Cutting an 11-site piece of the triangular lattice into fragments: lower bounds in the attractive Hubbard model

The sites, with one orbital each, lie on a triangular grid:

 1   2   3   4
   5       6
 7   8   9  10
      11

The 16 nearest-neighbour bonds are 1–2–3–4, 7–8–9–10, 1–5, 2–5, 3–6, 4–6, 5–7, 5–8, 6–9, 6–10, 8–11 and 9–11. The Hamiltonian is H = −t Σ hᵢⱼ + U Σ nᵢ↑nᵢ↓, where hᵢⱼ = Σσ (c†ᵢσ cⱼσ + h.c.) hops along a bond. Here t = 1 and U = −4, so energies are in units of t.

We bound E₀, the lowest energy of this finite lattice model with 10 electrons, using interacting pieces of at most five sites.

Bounds are rounded outwards (lower ones down, upper ones up). Gaps and percentages come from the printed numbers.

From above, the best determinant found gives −26.676 and a Lanczos vector of spin 0 over 213,444 determinants gives E₀ ≤ −28.553, with a hopping energy of −14.0. For a lower bound, put xᵢ = nᵢ − 1 and qᵢ = xᵢ²/2. Since Σxᵢ = −1, the on-site terms equal −4Σqᵢ + 2, and any multiple μ(Σxᵢ + 1) can be subtracted. If H is cut into pieces, E₀ is at least the sum of their lowest eigenvalues, each taken over all electron numbers N and spins S (Anderson's bound).

Start with the bonds. Each term is shared equally among those of the 16 pieces that contain it. Here μ = −1.8, which leaves a constant of 3.8. Like pieces share a row.

piece | how many | N, S | energy ≥
−h₁₂ − 2q₁ − (4/3)q₂ + 0.9x₁ + 0.6x₂ | 2 | 0, 0 | −3.167
−h₁₅ − 2q₁ − q₅ + 0.9x₁ + 0.45x₅ | 8 | 2, 0 | −2.980
−h₂₃ − (4/3)(q₂ + q₃) + 0.6(x₂ + x₃) | 1 | 2, 0 | −2.775
−h₂₅ − (4/3)q₂ − q₅ + 0.6x₂ + 0.45x₅ | 2 | 2, 0 | −2.677
−h₅₈ − (q₅ + q₈) + 0.45(x₅ + x₈) | 3 | 2, 0 | −2.562

So E₀ ≥ 3.8 − 2×3.167 − 8×2.980 − 2.775 − 2×2.677 − 3×2.562 = −42.189. The pieces' ground states disagree: ⟨q₂⟩ is 0.322 in {2, 5} but 0.500 in {1, 2} (the symmetry-averaged trial state has 0.373). Moving a little of a term to the piece where it contributes the higher energy raises the sum.

The next table tunes the shares, then adds a free-electron piece that spans the whole graph (its minimum is −Σ|one-electron levels|), and then lets overlapping pieces trade terms Sᵢ·Sⱼ, xᵢxⱼ and longer hops that cancel in the sum. Each entry has its own tuned μ. A piece that lies inside a larger one is dropped.

pieces | how many | sites in each | equal | tuned | free piece | trades | gap/hopping energy | seconds
bonds | 16 | 2 | −41.96 | −41.33 | −34.28 | −34.28 | 41% | 1
stars (a site and its neighbours) | 6 | 4–5 | −30.80 | −29.31 | −29.31 | −29.19 | 4.6% | 1.7
connected triples | 25 | 3 | −35.12 | −31.72 | −31.40 | −31.30 | 20% | 2.4
connected sets of four | 38 | 4 | −34.03 | −30.08 | −30.08 | −29.91 | 9.7% | 8.6

For the stars, the three steps remove 66%, 0% and 5% of the equal shares' gap.

Here is a whole certificate on the stars, with the shares from the column “tuned” rounded. Here μ = 0.24, which leaves a constant of 1.76. Copies are images under the symmetry (1↔4, 2↔3, 5↔6, 7↔10, 8↔9). A piece's slack is its mean in the symmetry-averaged trial state less its bound.

piece | copies | N, S | energy ≥ | slack
−0.71h₁₂ − 0.17h₁₅ − 0.5h₂₃ − 0.46h₂₅ − 1.81q₁ − 3.38q₂ − 0.15q₃ + 0.11q₅ − 0.13x₁ − 0.14x₂ + 0.08x₃ − 0.05x₅ | 2 | 2, 0 | −3.762 | 0.147
−0.29h₁₂ − 0.83(h₁₅ + h₅₇) − 0.54h₂₅ − 0.48h₅₈ − 0.23h₇₈ − 2.19q₁ − 0.47q₂ − 4.1q₅ − 2.28q₇ + 0.18q₈ − 0.11x₁ − 0.18x₂ − 0.13x₅ − 0.14x₇ − 0.1x₈ | 2 | 4, 0 | −6.189 | 0.128
−0.17h₅₇ − 0.52h₅₈ − 0.77h₇₈ − 0.5h₈₉ − 0.81h₈,₁₁ − 0.19h₉,₁₁ − 0.01q₅ − 1.72q₇ − 4.28q₈ + 0.1q₉ − 2q₁₁ − 0.06x₅ − 0.1x₇ − 0.07(x₈ + x₉) − 0.12x₁₁ | 2 | 4, 0 | −5.593 | 0.112

So E₀ ≥ 1.76 − 2×3.762 − 2×6.189 − 2×5.593 = −29.328. The slacks of all copies add up to 0.774, which is this certificate's gap up to rounding, and 38% of that lies in the piece on {1, 2, 3, 5} and its image. The best entry in the table of all the cuts gives −29.19 ≤ E₀ ≤ −28.553.